Two coupled potential curves

(a) A particle on the line with two internal states has H = −d²/dx² + [[V₁, C], [C, V₂]] (ħ²/2m = 1), with V₁ = x² + x, V₂ = x² − 4x + 1 and C = 5. Enclose its lowest energy E₀.
(b) As in (a), with V₂ = x² − 4x + 2.
(c) As in (a), with V₂ = x² − 4x + 4.

Bounds are rounded outwards (lower ones down, upper ones up). Gaps and percentages come from the rounded numbers as printed.

(a) Each channel obeys −d²/dx² ≥ W′ − W² with a W of its own. So with Uᵢ = Vᵢ + Wᵢ′ − Wᵢ², H ≥ E if U₁ > E and (U₁ − E)(U₂ − E) ≥ C² everywhere.

The uncoupled oscillators' W₁ = x + 1/2 and W₂ = x − 2 give the constants 3/4 and −2, so E₀ ≥ −5/8 − √((11/8)² + 25) = −5/8 − √1721/8 > −5.8107.

Take W₁ = W₂ = 2x/3 − 11/12, and E = −29/6. Then
  U₁ − E = 5x²/9 + 20x/9 + 671/144 = (5/9)(x + 2)² + 39/16
  U₂ − E = 5x²/9 − 25x/9 + 815/144
  (U₁ − E)(U₂ − E) − C² = 25x⁴/81 − 25x³/81 − 95x²/216 − 475x/1296 + 28465/20736 = (25/81)(x² − x/2 − 13/10)² + (185/648)(x − 199/148)² + 257003/767232
so E₀ ≥ −29/6 > −4.8334.

Take W₁ = 5x/8 − 1/2 and W₂ = 7x/8 − 5/4, and E = −471/100. Then
  U₁ − E = 39x²/64 + 13x/8 + 1017/200 = (39/64)(x + 4/3)² + 2401/600
  U₂ − E = 15x²/64 − 29x/16 + 2009/400
  (U₁ − E)(U₂ − E) − C² = 585x⁴/4096 − 741x³/1024 + 33461x²/25600 − 211x/200 + 43153/80000 = (x − 2)²[(585/4096)(x − 8/15)² + 499/6400] + (1/128)(x + 46/25)² + 3087/80000
so E₀ ≥ −471/100 = −4.71.

Upper bound. Put exp(−a(x − bᵢ)²/2) in channel i, with overlap exp(−a(b₁ − b₂)²/4). For a = 4/5, b₁ = 9/10 and b₂ = 7/5, the channels' energies are 2/5 + 5/8 + 171/100 = 547/200 and 2/5 + 5/8 − 66/25 = −323/200, and their coupling is 5e^(−1/20). So E₀ ≤ 14/25 − √((87/40)² + 25e^(−1/10)) < −4.6698.

So −4.7100 ≤ E₀ ≤ −4.6698, a gap of 5.0% of the height above the lower adiabatic curve's minimum (0.798). Numerically (uncertified) E₀ ≈ −4.67277. On the same scale the lower bounds −5.8107, −4.8334 and −4.7100 miss it by 143%, 20% and 4.7%, and the upper by 0.37%.

(b) The uncoupled oscillators' W₁ = x + 1/2 and W₂ = x − 2 give the constants 3/4 and −1, so E₀ ≥ −1/8 − √((7/8)² + 25) = −1/8 − √1649/8 > −5.201.

Take W₁ = W₂ = 2x/3 − 3/4, and E = −33/8. Then
  U₁ − E = 5x²/9 + 2x + 203/48 = (5/9)(x + 9/5)² + 583/240
  U₂ − E = 5x²/9 − 3x + 299/48
  (U₁ − E)(U₂ − E) − C² = 25x⁴/81 − 5x³/9 − 41x²/216 − 11x/48 + 3097/2304 = (25/81)(x² − 9x/10 − 6/5)² + (65/216)(x − 387/260)² + 11633/49920
so E₀ ≥ −33/8 = −4.125.

For a = 3/4, b₁ = 3/4 and b₂ = 5/4, the channels' energies are 3/8 + 2/3 + 21/16 = 113/48 and 3/8 + 2/3 − 23/16 = −19/48, and their coupling is 5e^(−3/64). So E₀ ≤ 47/48 − √((11/8)² + 25e^(−3/32)) < −3.986.

So −4.125 ≤ E₀ ≤ −3.986, a gap of 18% of the height above the lower adiabatic curve's minimum (0.755). Numerically (uncertified) E₀ ≈ −3.9909. On the same scale the lower bounds −5.201 and −4.125 miss it by 160% and 18%, and the upper by 0.65%.

(c) The uncoupled oscillators' W₁ = x + 1/2 and W₂ = x − 2 give the constants 3/4 and 1, so E₀ ≥ 7/8 − √((1/8)² + 25) = 7/8 − √1601/8 > −4.1266.

Take W₁ = 4x/5 − 3/10 and W₂ = 3x/4 − 4/5, and E = −289/100. Then
  U₁ − E = 9x²/25 + 37x/25 + 18/5 = (9/25)(x + 37/18)² + 1871/900
  U₂ − E = 7x²/16 − 14x/5 + 7
  (U₁ − E)(U₂ − E) − C² = 63x⁴/400 − 721x³/2000 − 49x²/1000 + 7x/25 + 1/5 = (63/400)(x² − 103x/90 − 5/6)² + (2597/360000)(x − 75/53)² + 323/4240
so E₀ ≥ −289/100 = −2.89.

For a = 3/4, b₁ = 7/16 and b₂ = 1, the channels' energies are 3/8 + 2/3 + 161/256 = 1283/768 and 3/8 + 2/3 + 1 = 49/24, and their coupling is 5e^(−243/4096). So E₀ ≤ 2851/1536 − √((95/512)² + 25e^(−243/2048)) < −2.8595.

So −2.8900 ≤ E₀ ≤ −2.8595, a gap of 4.3% of the height above the lower adiabatic curve's minimum (0.706). Numerically (uncertified) E₀ ≈ −2.86054. On the same scale the lower bounds −4.1266 and −2.8900 miss it by 179% and 4.2%, and the upper by 0.15%.